Proving the ground-state spin of a seven-site piece of the triangular lattice as a hopping varies

The sites, with one orbital each, lie on a triangular grid:

     1
   2   3
 4   5   6   7

The 10 nearest-neighbour bonds are 1–2–3, 4–5–6–7, 1–3, 2–4, 2–5, 3–5 and 3–6. The Hamiltonian is H = −Σ tᵢⱼhᵢⱼ + U Σ nᵢ↑nᵢ↓, where hᵢⱼ = Σσ (c†ᵢσ cⱼσ + h.c.) hops along a bond. The hopping tᵢⱼ is 2 on 3–5, and 1 on the other bonds, with U = 8.

Let H(λ) be this Hamiltonian with the hopping on 2–3 and 2–5 multiplied by λ. E(S) is the finite model's lowest energy with four electrons and total spin S. Which spin is lowest at each point of 0.6 ≤ λ ≤ 1.2?

Lower bounds are rounded down, intervals where the spin is proved are rounded inwards, and those that contain a crossing outwards. Percentages come from the printed intervals.

Values on a grid prove nothing in between, but each E is a minimum of functions linear in λ, and so is concave. It therefore lies above the chord through any two lower bounds, between their points, and below the straight line ⟨H(λ)⟩ of any one trial state, whose slope is that state's hopping energy on the scaled bonds per unit λ. The lower bounds below come from verified Cholesky factorizations (the numbers of multiplets are 196 for S = 0 and 210 for S = 1; 0.2 s in all), and the lines from the lowest state at each point, rounded upwards.

λ | E(0) ≥ | line above E(0) | E(1) ≥ | line above E(1) | other spins ≥
0.6 | −6.9177 | −6.3752 − 0.904λ | −6.7825 | −5.9688 − 1.3559λ | −5.2484
0.9 | −7.2391 | −6.1331 − 1.2287λ | −7.2318 | −5.7781 − 1.615λ | −5.3019
0.92 | −7.2639 | −6.1154 − 1.2481λ | −7.2642 | −5.7663 − 1.6279λ | −5.3078
1.2 | −7.6483 | −5.8624 − 1.4881λ | −7.7422 | −5.6087 − 1.7777λ | −5.4223

The lines above E(0) from λ = 0.6 and 0.9 meet at λ ≈ 0.7456, at a height of −7.0492. The nearest rival chord, under E(1), is at −7.0006 there and clears both ends too, so S = 0 on that whole interval. The points were chosen one at a time, each near the middle of a long stretch that was still open. Using every interval's chords and the lines from its two ends, they decide this much:

point added | proved | share of the range left open
0.6 and 1.2 | S = 0 on (0.6, 0.794); S = 1 on (1.033, 1.2) | 40%
0.9 | S = 0 on (0.6, 0.915); S = 1 on (0.93, 1.2) | 2.5%
0.92 | S = 0 on (0.6, 0.9185); S = 1 on (0.9199, 1.2) | 0.23%

The singlet and the triplet cross somewhere in 0.9185 ≤ λ ≤ 0.9199. At λ = 0.92 their lines' slopes are −1.2481 and −1.6279, so raising λ favours the triplet.